Choosing moments to bound the energy of a seven-site cluster with 11 bonds in the Hubbard model

The seven sites have one orbital each, and the 11 bonds are 1–2–…–7, 2–5, 2–6, 2–7, 3–6 and 4–7. The Hamiltonian is H = −t Σ hᵢⱼ + U Σ nᵢ↑nᵢ↓, where hᵢⱼ = Σσ (c†ᵢσ cⱼσ + h.c.) hops along a bond. Here t = −1 and U = 8, so energies are in units of |t|.

E₀ is the lowest energy of this finite lattice model with four electrons. Which of 10 families of constraints raise a lower bound on it most cheaply?

Bounds are rounded outwards (lower ones down, upper ones up). Unless stated otherwise, gaps and percentages come from the printed numbers.

The one-electron levels are −2.767, −1.377, 0 (three times), 0.682 and 3.462, so four free electrons close a shell below a gap of 1.377, at a total of −8.29. With the interaction, the best determinant found, which breaks spin symmetry with |n↑ − n↓| up to 0.95, gives E₀ ≤ −4.9310, and a Lanczos vector of spin 0 over 441 determinants gives E₀ ≤ −5.9142. Their difference, 0.9832, serves as the correlation energy.

A ground state makes the matrix ⟨A†B⟩ positive semidefinite for A, B in any list of operators, and has ⟨A†(Σnᵢ − 4)⟩ = 0, so the least ⟨H⟩ under these conditions is a lower bound. The first list has 1, cᵢσ, nᵢ, nᵢ↑nᵢ↓, cᵢ↑cᵢ↓, the spins Sᵢ and their adjoints. Averaging over spin rotations and the six permutations of the sites that preserve H leaves 86 unknown moments, and the bound is −8.2627. No state has the optimal moments found. They make site 2 empty, single and double with probabilities p₀ = 0.000, p₁ = 1.000 and p₂ = 0.000, for which Cauchy–Schwarz limits √(⟨h₁₂⟩² + ⟨h₂₃⟩² + ⟨h₂₅⟩² + ⟨h₂₆⟩² + ⟨h₂₇⟩²) to √(8p₁)(√p₀ + √p₂) = 0.00, yet they have √(1.441² + 0.494² + 0.494² + 0.995² + 0.494²) = 1.95.

At site 3 the equations of motion are
  [c₃↑, H] = c₂↑ + c₄↑ + c₆↑ + 8n₃↓c₃↑,
  [n₃↓c₃↑, H] = 8n₃↓c₃↑ + (n₃↓c₂↑ − S⁻₃c₂↓ + c†₂↓c₃↑c₃↓) + (n₃↓c₄↑ − S⁻₃c₄↓ + c†₄↓c₃↑c₃↓) + (n₃↓c₆↑ − S⁻₃c₆↓ + c†₆↓c₃↑c₃↓).
They suggest some of these 10 candidates, each taken together with adjoints, spin-rotated images and i ↔ j:
- Hubbard operators: nᵢ↓cᵢ↑ on the 7 sites
- spin-flip hops: c†ᵢ↑cⱼ↓ on the 11 bonds
- singlet pairs: cᵢ↑cⱼ↓ − cᵢ↓cⱼ↑ on the 11 bonds
- spin-dressed electrons: Sᶻᵢcⱼ↑ + S⁻ᵢcⱼ↓ on the 11 bonds
- pair-dressed holes: c†ⱼ↓cᵢ↑cᵢ↓ on the 11 bonds
- exchange operators: Sᵢ·Sⱼ on the 11 bonds
- distant spin dressings: Sᶻᵢcₖ↑ + S⁻ᵢcₖ↓ on the 9 pairs i, k two bonds apart
- distant charge dressings: nᵢcₖ↑ on the 9 pairs i, k two bonds apart
- three-site operators: the spin-½ parts of c†cc, one factor per site, on the 22 connected triples
- stationarity conditions: ⟨[H, A†B]⟩ = 0, true of any eigenstate, for A and B of the form cᵢ↑ or nᵢ↓cᵢ↑

Each round tries every candidate left. The table gives the share of the remaining gap that it closes, and in brackets the moments that it adds. Of those that close at least 2% and a third of the round's largest share, the best per added moment is kept. A row ends when its family is kept. We stop after six rounds. Figures for sets whose bounds aren't printed use unrounded values.

candidate | round 1 | round 2 | round 3 | round 4 | round 5 | round 6
Hubbard operators | 73% (32)
spin-flip hops | 5% (60) | 0% (50) | 3% (36) | 0% (32) | 0% (32) | 0% (12)
singlet pairs | 19% (44) | <0.1% (34) | 0% (34) | 0% (34) | 0% (34) | 6% (10)
spin-dressed electrons | 0% (105) | 63% (120)
pair-dressed holes | 44% (93) | 10% (119) | 19% (159) | 18% (192) | 26% (250)
exchange operators | 0% (49) | 0% (49) | 0% (46) | 1% (33) | 0.2% (31) | 0.4% (31)
distant spin dressings | 0% (83) | 28% (96) | 60% (148)
distant charge dressings | 2% (82) | 15% (95) | 20% (172) | 25% (182)
three-site operators | 4% (713) | 32% (854) | 66% (924) | 70% (1016) | 76% (1009) | 85% (851)
stationarity conditions | 0% (41) | 11% (30) | 3% (30) | 1% (30) | 3% (30) | 16% (10)

round | added | moments | largest block | seconds for the kept set | E₀ ≥ | gap/correlation energy
1 | Hubbard operators | 118 | 12 | 0.04 | −6.5595 | 66%
2 | spin-dressed electrons | 238 | 28 | 0.1 | −6.1511 | 24%
3 | distant spin dressings | 386 | 41 | 0.2 | −6.0085 | 9.6%
4 | distant charge dressings | 568 | 54 | 0.5 | −5.9849 | 7.2%
5 | pair-dressed holes | 818 | 70 | 1.3 | −5.9664 | 5.3%
6 | three-site operators | 1669 | 151 | 15 | −5.9221 | 0.80%

The spin-dressed electrons work together with the Hubbard operators: they raise the bound by under 0.001 in round 1, but by 0.4084 in round 2. Once the Hubbard operators are in, the gain from pair-dressed holes falls from 1.043 to 0.063. Leaving one family out of the final set multiplies its gap by 58 (Hubbard operators), 13 (spin-dressed electrons), 3.3 (distant spin dressings), 2.4 (distant charge dressings), 2.1 (pair-dressed holes) and 6.6 (three-site operators).

Here are some uncertified moments of the optima found, beside the symmetry-averaged trial state's. Spin correlations are left out where the energy needn't fix them yet.

moment | round 1 | round 2 | round 6 | trial state
⟨n₁⟩ | 0.569 | 0.753 | 0.878 | 0.888
⟨n₂⟩ | 0.697 | 0.702 | 0.757 | 0.759
⟨n₃⟩ | 0.503 | 0.443 | 0.387 | 0.385
⟨n₄⟩ | 0.530 | 0.507 | 0.494 | 0.489
⟨n₆⟩ | 0.694 | 0.708 | 0.711 | 0.709
⟨n₁↑n₁↓⟩ | 0.004 | 0.008 | 0.012 | 0.012
⟨n₂↑n₂↓⟩ | 0.004 | 0.028 | 0.037 | 0.038
⟨n₃↑n₃↓⟩ | 0.009 | 0.007 | 0.006 | 0.006
⟨n₄↑n₄↓⟩ | 0.012 | 0.011 | 0.013 | 0.013
⟨n₆↑n₆↓⟩ | 0.011 | 0.012 | 0.015 | 0.015
⟨h₁₂⟩ | −1.087 | −0.949 | −0.898 | −0.898
⟨h₂₃⟩ | −0.447 | −0.470 | −0.454 | −0.454
⟨h₂₆⟩ | −0.500 | −0.564 | −0.665 | −0.673
⟨h₃₄⟩ | −0.766 | −0.765 | −0.768 | −0.771
⟨h₃₆⟩ | −0.592 | −0.519 | −0.482 | −0.481
⟨S₁·S₂⟩ | – | −0.273 | −0.380 | −0.390
⟨S₂·S₃⟩ | – | −0.044 | −0.026 | −0.026
⟨S₂·S₆⟩ | – | 0.028 | 0.009 | 0.012
⟨S₃·S₄⟩ | – | −0.094 | −0.078 | −0.078
⟨S₃·S₆⟩ | – | −0.043 | −0.029 | −0.029

With the multipliers checked in interval arithmetic, the families kept give −5.9221 ≤ E₀ ≤ −5.9142. For other values of U, here is the bracket with the first list and Hubbard operators, and the share of it that one more family closes.

U | −8 | −2 | 1 | 2 | 4 | 16
E₀ ≤ | −18.602 | −10.045 | −7.653 | −7.168 | −6.527 | −5.478
E₀ ≥ | −19.209 | −10.173 | −7.691 | −7.298 | −6.882 | −6.281
spin-flip hops | 0% | 0% | 0% | 0% | 0% | 0%
singlet pairs | 0% | 0% | 0% | 0% | 0% | 0%
spin-dressed electrons | 22% | 49% | 66% | 66% | 65% | 61%
pair-dressed holes | 24% | 20% | 14% | 11% | 11% | 5%
exchange operators | 0% | 0% | 0% | 0% | 0% | 0%
distant spin dressings | 11% | 28% | 47% | 46% | 39% | 20%
distant charge dressings | 17% | 32% | 40% | 36% | 26% | 10%
three-site operators | 21% | 67% | 63% | 52% | 37% | 27%
stationarity conditions | 3% | 5% | 5% | 5% | 7% | 9%